A sum of squares for six Pauli strings on two qubits

Each site has a spin ½ with Pauli matrices X, Y, Z, and a string is a product of these. Enclose the lowest eigenvalue E₀ of
  (a) H = −3X₂ + 3Z₂ + Z₁X₂ + 3X₁Z₂ − 2X₁Y₂ − 4Z₁Y₂
  (b) H = −X₂ − 2Z₂ − Z₁X₂ + 4X₁Z₂ + 3X₁Y₂ − 3Z₁Y₂
  (c) H = 2X₂ − Z₂ + 2Z₁X₂ + 4X₁Z₂ + 3X₁Y₂ + 2Z₁Y₂

Bounds are rounded outwards (lower ones down, upper ones up). Unless stated otherwise, percentages come from the rounded numbers as printed.

(a) Giving each term its own lowest eigenvalue, E₀ ≥ −16. The aim is to write the energy as a constant plus squares A†A, whose means cannot be negative. In A†A, two strings with real coefficients leave a cross term only if they commute, and a relative factor i reverses that. Take
  A₁ = 8 − 12Z₁Y₂ + 4iY₁ + 2iZ₂ − iX₁X₂ − 6iZ₁X₂ − 4iZ₁Z₂
    A₁†A₁ = 281 − 192Z₁Y₂ + 144Z₂ + 48Z₁X₂ − 96X₁Y₂ + 16Y₁Z₂ − 96X₂ − 16Z₁ − 8Y₁Y₂
  A₂ = 8Z₂ + 8X₁ − iY₁ − 3iY₂ − iZ₁Z₂
    A₂†A₂ = 139 + 128X₁Z₂ − 16Y₁Z₂ − 48X₂ + 16Z₁ + 6Y₁Y₂
Let W = A₁†A₁ + A₂†A₂, and compare it with the energy term by term:
operator | coefficient in W | in 48H
X₂ | −96 − 48 = −144 | −144
Z₂ | 144 | 144
Z₁X₂ | 48 | 48
X₁Z₂ | 128 | 144
X₁Y₂ | −96 | −96
Z₁Y₂ | −192 | −192
Y₁Z₂ | 16 − 16 = 0 | 0
Z₁ | −16 + 16 = 0 | 0
Y₁Y₂ | −8 + 6 = −2 | 0
1 | 281 + 139 = 420 | 0
So 48H = W − 420 + 16X₁Z₂ + 2Y₁Y₂. As ⟨W⟩ ≥ 0 and no string's mean exceeds 1 in size, E₀ ≥ (−420 − 16 − 2)/48 = −73/8 = −9.125.

For an upper bound, take the state (unnormalized, with Z = 1 on ↑):
  −3i|↑↑⟩ + 4|↑↓⟩ + (2 + 2i)|↓↑⟩ + 6|↓↓⟩ on sites 1 and 2, with ⟨X₂⟩ = 8/23, ⟨Z₂⟩ = −35/69, ⟨X₁Y₂⟩ = 20/69, ⟨X₁Z₂⟩ = −20/23, ⟨Z₁X₂⟩ = −8/23, ⟨Z₁Y₂⟩ = 16/23
This gives ⟨H⟩ = −3·(8/23) + 3·(−35/69) − 8/23 + 3·(−20/23) − 2·(20/69) − 4·(16/23) = −613/69 ≤ −8.8840.

Hence −9.125 ≤ E₀ ≤ −8.8840, a gap of 2.7% of the trial energy's depth below the spectrum's mean (at 0). Numerically (uncertified) E₀ ≈ −8.9125, so the lower bound has 88% of the slack. Of the unrounded lower bound's slack in the ground state, in shares rounded to add up, the squares in turn hold 26%, 34%, and the leftover terms 40%.

(b) Term by term, E₀ ≥ −14. Take
  A₁ = 3X₁ + 9Y₂ + 2iZ₂ + 8iX₁X₂ − iZ₁Y₂
    A₁†A₁ = 159 + 54X₁Y₂ + 144X₁Z₂ − 36X₂ − 6Y₁Y₂ − 16Y₁Z₂
  A₂ = 6 − 9Z₁Y₂ − 3iY₁ − 2iZ₂ − iY₂ + 4iZ₁X₂
    A₂†A₂ = 147 − 108Z₁Y₂ − 72Z₂ − 36Z₁X₂ + 54X₁Y₂ + 12Y₁Z₂ + 6Y₁Y₂
Let W = A₁†A₁ + A₂†A₂:
operator | in W | in 36H
X₂ | −36 | −36
Z₂ | −72 | −72
Z₁X₂ | −36 | −36
X₁Z₂ | 144 | 144
X₁Y₂ | 54 + 54 = 108 | 108
Z₁Y₂ | −108 | −108
Y₁Y₂ | −6 + 6 = 0 | 0
Y₁Z₂ | −16 + 12 = −4 | 0
1 | 159 + 147 = 306 | 0
So 36H = W − 306 + 4Y₁Z₂. Thus E₀ ≥ (−306 − 4)/36 = −155/18 ≥ −8.6112.

For an upper bound, take the state:
  (5 + i)|↑↑⟩ + (1 + 4i)|↑↓⟩ − 6|↓↑⟩ + (1 + 2i)|↓↓⟩ on sites 1 and 2, with ⟨X₂⟩ = 1/14, ⟨Z₂⟩ = 10/21, ⟨X₁Y₂⟩ = −5/14, ⟨X₁Z₂⟩ = −13/14, ⟨Z₁X₂⟩ = 5/14, ⟨Z₁Y₂⟩ = 31/42
This gives ⟨H⟩ = −1/14 − 2·(10/21) − 5/14 + 4·(−13/14) + 3·(−5/14) − 3·(31/42) = −176/21 ≤ −8.3809.

Hence −8.6112 ≤ E₀ ≤ −8.3809, a gap of 2.7% of the trial energy's depth below the spectrum's mean (at 0). Numerically E₀ ≈ −8.4020, so the lower bound has 91% of the slack. The squares hold 14%, 23%, and the leftover terms 63%.

(c) Term by term, E₀ ≥ −14. Take
  A₁ = (4 + 4i)Z₁Y₂ + Z₁ + (−4 − 6i)Y₁X₂ − 4iZ₁Z₂
    A₁†A₁ = 101 + 8Y₂ + 80X₁Z₂ + 32X₂ − 12X₁X₂ + 48X₁Y₂
  A₂ = 4X₁Z₂ + 3Z₁ − 10X₁ + 8iY₁X₂ + 8iY₁Y₂ + 2Y₁Z₂
    A₂†A₂ = 257 − 80Z₂ + 160Z₁Y₂ + 160Z₁X₂ + 48X₁X₂ + 48X₁Y₂ − 32Y₂ + 32X₂
Let W = 4A₁†A₁ + A₂†A₂:
operator | in W | in 80H
X₂ | 4·32 + 32 = 160 | 160
Z₂ | −80 | −80
Z₁X₂ | 160 | 160
X₁Z₂ | 4·80 = 320 | 320
X₁Y₂ | 4·48 + 48 = 240 | 240
Z₁Y₂ | 160 | 160
Y₂ | 4·8 − 32 = 0 | 0
X₁X₂ | 4·(−12) + 48 = 0 | 0
1 | 4·101 + 257 = 661 | 0
So 80H = W − 661. As ⟨W⟩ ≥ 0, E₀ ≥ −8.2625.

For an upper bound, take the state:
  5|↑↑⟩ + (−3 − i)|↑↓⟩ + (−3 − i)|↓↑⟩ + (−1 − 3i)|↓↓⟩ on sites 1 and 2, with ⟨X₂⟩ = −18/55, ⟨Z₂⟩ = 3/11, ⟨X₁Y₂⟩ = −6/11, ⟨X₁Z₂⟩ = ⟨Z₁X₂⟩ = −42/55, ⟨Z₁Y₂⟩ = −26/55
This gives ⟨H⟩ = 2·(−18/55) − 3/11 + 2·(−42/55) + 4·(−42/55) + 3·(−6/11) + 2·(−26/55) = −89/11 ≤ −8.0909.

Hence −8.2625 ≤ E₀ ≤ −8.0909, a gap of 2.1% of the trial energy's depth below the spectrum's mean (at 0). Numerically E₀ ≈ −8.1240, so the lower bound has 81% of the slack. The squares hold 56%, 44%.